Bottom of the lowest band, from local energies, in a base-centred orthorhombic lattice with space group Ama2

A particle in the infinite continuum has H = −∇² + V, where

V = −6 C₁ + 4 C₂ + 8 C₃
C₁ = cos y cos z
C₂ = cos y sin z
C₃ = sin x sin y cos z

The coordinates are the phases bᵢ·r of the conventional cell's reciprocal basis, so ∇² = ∂x² + 1.5∂y² + 2∂z², with energies in units of ħ²b₁²/2m. Reciprocal vectors G = (h, j, l) have integer entries with j + l even, and |G|² = h² + 1.5j² + 2l². Bound the least energy E₀, which is measured from V's mean.

Bounds are rounded outwards (lower ones down, upper ones up). Percentages come from the printed numbers.

Term by term V ≥ −(6×1 + 4×1 + 8×1) = −18, and subdividing the cell proves V ≥ v = −10.4. To improve on E₀ ≥ −10.4, write H = (∇ + ∇S)†·(∇ + ∇S) + ε, with S real and periodic. Here ε = V + ∇²S − |∇S|² is the local energy of exp(−S). The first term is nonnegative and annihilates exp(−S), so min ε ≤ E₀ ≤ max ε (Barta).

Build S from C₁, C₂ and C₃. Each symmetrized wave C below has −∇²C = tC, so its coefficient in ∇Cᵢ·∇Cⱼ is that in CᵢCⱼ times (tᵢ + tⱼ − t)/2.

wave | t | size at most
C₁ | 3.5 | 1
C₂ | 3.5 | 1
C₃ | 4.5 | 1
C₄ = cos 2x | 4 | 1
C₅ = cos 2y | 6 | 1
C₆ = sin x sin 2y | 7 | 1
C₇ = cos 2z | 8 | 1
C₈ = sin 2z | 8 | 1
C₉ = cos 2x cos 2y | 10 | 1
C₁₀ = cos 2x cos 2z | 12 | 1
C₁₁ = cos 2y cos 2z | 14 | 1
C₁₂ = cos 2y sin 2z | 14 | 1
C₁₃ = sin x sin 2y cos 2z | 15 | 1
C₁₄ = sin x sin 2y sin 2z | 15 | 1
C₁₅ = cos 2x cos 2y cos 2z | 18 | 1

C₁² = 1/4 + (1/4) C₅ + (1/4) C₇ + (1/4) C₁₁, so |∇C₁|² = 7/8 + (1/8) C₅ − (1/8) C₇ − (7/8) C₁₁
C₁C₂ = (1/4) C₈ + (1/4) C₁₂, so ∇C₁·∇C₂ = −(1/8) C₈ − (7/8) C₁₂
C₁C₃ = (1/4) C₆ + (1/4) C₁₃, so ∇C₁·∇C₃ = (1/8) C₆ − (7/8) C₁₃
C₂² = 1/4 + (1/4) C₅ − (1/4) C₇ − (1/4) C₁₁, so |∇C₂|² = 7/8 + (1/8) C₅ + (1/8) C₇ + (7/8) C₁₁
C₂C₃ = (1/4) C₁₄, so ∇C₂·∇C₃ = −(7/8) C₁₄
C₃² = 1/8 − (1/8) C₄ − (1/8) C₅ + (1/8) C₇ + (1/8) C₉ − (1/8) C₁₀ − (1/8) C₁₁ + (1/8) C₁₅, so |∇C₃|² = 9/16 − (5/16) C₄ − (3/16) C₅ + (1/16) C₇ − (1/16) C₉ + (3/16) C₁₀ + (5/16) C₁₁ − (9/16) C₁₅

For S = s₁C₁ + s₂C₂ + s₃C₃, ε has mean −0.875 s₁² − 0.875 s₂² − 0.5625 s₃², and its terms include C₁ times −6 − 3.5 s₁, C₂ times 4 − 3.5 s₂ and C₃ times 8 − 4.5 s₃.

The coefficients −12/7, 8/7 and 16/9 would make ∇²S cancel V. Tuned for a term-by-term estimate, S = −0.66 C₁ + 0.52 C₂ + 0.68 C₃ gives
ε = −0.87785 − 3.69 C₁ + 2.18 C₂ + 4.94 C₃ + 0.1445 C₄ − 0.00155 C₅ + 0.1122 C₆ − 0.00825 C₇ − 0.0858 C₈ + 0.0289 C₉ − 0.0867 C₁₀ + 0.00005 C₁₁ − 0.6006 C₁₂ − 0.7854 C₁₃ + 0.6188 C₁₄ + 0.2601 C₁₅.
The waves add up to at most 13.543 in size, so E₀ ≥ −14.43, which is no better than v.

Tuned for the true minimum, S = −0.79 C₁ + 0.53 C₂ + 0.96 C₃ gives
ε = −1.310275 − 3.235 C₁ + 2.145 C₂ + 3.68 C₃ + 0.288 C₄ + 0.059675 C₅ + 0.1896 C₆ − 0.0147 C₇ − 0.104675 C₈ + 0.0576 C₉ − 0.1728 C₁₀ + 0.0123 C₁₁ − 0.732725 C₁₂ − 1.3272 C₁₃ + 0.8904 C₁₄ + 0.5184 C₁₅.
At (π/2, 0, 0), ε ≈ −5.18, and subdivision proves −5.48 ≤ ε ≤ 5.2 everywhere.

Since min ε is concave in S, it can be maximized numerically, and then proved by subdivision. The listed waves join S in order of their terms' sizes in the last ε above. The shortfall is measured from the upper end of −3.878 ≤ E₀ ≤ −3.877, which Ritz's method and a Schur complement give in 593 fully symmetric functions (the ground state is positive, so it has that symmetry).

waves in S | rounded coefficients of C₁, C₂, C₃ | E₀ ≥ | relative shortfall | time
C₁, C₂ and C₃ | −0.79, 0.53, 0.96 | −5.48 | 41% | 62 ms
+ C₁₃, C₁₄ | −0.99, 0.49, 1.2 | −5.18 | 34% | 0.2 s
+ C₄, C₁₂, C₁₅ | −1.0, 0.68, 1.2 | −4.59 | 18% | 0.9 s
+ C₅, C₆, C₇, C₈, C₉, C₁₀, C₁₁ | −1.1, 0.63, 1.2 | −4.34 | 12% | 0.5 s
+ 15 more from the previous row's ε | −1.2, 0.72, 1.3 | −4.12 | 6.3% | 0.8 s

Add one wave to C₁, C₂ and C₃ and optimize again, for six of the twelve others. C₄ with a rounded coefficient of 0.14 gives E₀ ≥ −4.98 (removing 31% of the shortfall), C₆ with 0.042 gives −5.34 (8.7%), C₁₂ with −0.030 gives −5.39 (5.6%), C₁₃ with −0.057 gives −5.21 (17%) and C₁₅ with 0.024 gives −5.42 (3.7%). C₁₄ removes little or nothing.

Second-order perturbation theory gives −6²×(1/4)/3.5 − 4²×(1/4)/3.5 − 8²×(1/8)/4.5 ≈ −5.492, which is provably too low, by about 42% of |E₀|.